Ground-state positivity for the transverse-field Ising model on a bow tie

Each site has a spin ½ with Pauli matrices X, Y, Z, and a string is a product of these. Without a trial state, bound ⟨O⟩ from below in every ground state, for
  (a) H = 2Z₁Z₂ + Z₁Z₃ + Z₂Z₃ + Z₃Z₄ + Z₃Z₅ + 2Z₄Z₅ − 2X₁ − 2X₂ − 2X₃ − 2X₄ − 2X₅
    O = X₄
  (b) H = −Z₁Z₂ − Z₁Z₃ − Z₂Z₃ − Z₃Z₄ − Z₃Z₅ − Z₄Z₅ − X₁ − X₂ − X₃ − X₄ − X₅
    O = X₃
  (c) H = Z₁Z₂ − Z₁Z₃ − Z₂Z₃ − Z₃Z₄ − Z₃Z₅ + Z₄Z₅ − 2X₁ − 2X₂ − 4X₃ − 2X₄ − 2X₅
    O = X₂

Lower bounds are rounded down. Percentages come from the rounded numbers as printed.

(a) No operator A can lower a ground state's energy E₀, so ⟨A†[H, A]⟩ = ⟨A†(H − E₀)A⟩ ≥ 0. Write Re for the Hermitian part. Squares have nonnegative means in any state. Take
  A₁ = 7Z₄ − 4iY₄
    [H, A₁] = −8Z₃X₄ − 16X₄Z₅ + 28iY₄ − 16Z₄
    Re(A₁†[H, A₁]) = −224 − 32Z₃Z₄ − 64Z₄Z₅ + 260X₄
  A₂ = 8Y₄ + 5iZ₄ + 2iZ₃X₄ + 4iX₄Z₅
    A₂†A₂ = 109 − 80X₄ + 32Z₃Z₄ + 64Z₄Z₅ + 16Z₃Z₅
Let W = Re(A₁†[H, A₁]) + A₂†A₂, and compare it with O term by term:
operator | coefficient in W | in 180·O
X₄ | 260 − 80 = 180 | 180
Z₃Z₄ | −32 + 32 = 0 | 0
Z₄Z₅ | −64 + 64 = 0 | 0
Z₃Z₅ | 16 | 0
1 | −224 + 109 = −115 | 0
So 180·O = W + 115 − 16Z₃Z₅. As ⟨W⟩ ≥ 0 and no string's mean exceeds 1 in size, ⟨O⟩ ≥ (115 − 16)/180 = 0.55.

Numerically (uncertified) the mean is 0.901, of which the bound proves 61%.

(b) Take
  A₁ = Y₃ + 4iZ₃
    [H, A₁] = 2iZ₁X₃ + 2iZ₂X₃ + 2iX₃Z₄ + 2iX₃Z₅ − 2iZ₃ − 8Y₃
    Re(A₁†[H, A₁]) = −16 + 2Z₁Z₃ + 2Z₂Z₃ + 2Z₃Z₄ + 2Z₃Z₅ + 34X₃
Let W = 7Re(A₁†[H, A₁]):
operator | in W | in 238·O
X₃ | 7·34 = 238 | 238
Z₁Z₃ | 7·2 = 14 | 0
Z₂Z₃ | 7·2 = 14 | 0
Z₃Z₄ | 7·2 = 14 | 0
Z₃Z₅ | 7·2 = 14 | 0
1 | 7·(−16) = −112 | 0
So 238·O = W + 112 − 14Z₁Z₃ − 14Z₂Z₃ − 14Z₃Z₄ − 14Z₃Z₅. Thus ⟨O⟩ ≥ (112 − 14 − 14 − 14 − 14)/238 = 4/17 ≥ 0.2352.

Numerically the mean is 0.385, of which the bound proves 61%.

(c) Take
  A₁ = 4Z₂ − 3iY₂
    [H, A₁] = −6Z₁X₂ + 6X₂Z₃ + 16iY₂ − 12Z₂
    Re(A₁†[H, A₁]) = −96 − 18Z₁Z₂ + 18Z₂Z₃ + 100X₂
  A₂ = 3Z₂ − 2iY₂ + Z₁ − Z₃
    A₂†A₂ = 15 − 12X₂ + 6Z₁Z₂ − 6Z₂Z₃ − 2Z₁Z₃
Let W = Re(A₁†[H, A₁]) + 3A₂†A₂:
operator | in W | in 64·O
X₂ | 100 + 3·(−12) = 64 | 64
Z₁Z₂ | −18 + 3·6 = 0 | 0
Z₂Z₃ | 18 + 3·(−6) = 0 | 0
Z₁Z₃ | 3·(−2) = −6 | 0
1 | −96 + 3·15 = −51 | 0
So 64·O = W + 51 + 6Z₁Z₃. Thus ⟨O⟩ ≥ (51 − 6)/64 = 45/64 ≥ 0.7031.

Numerically the mean is 0.969, of which the bound proves 73%.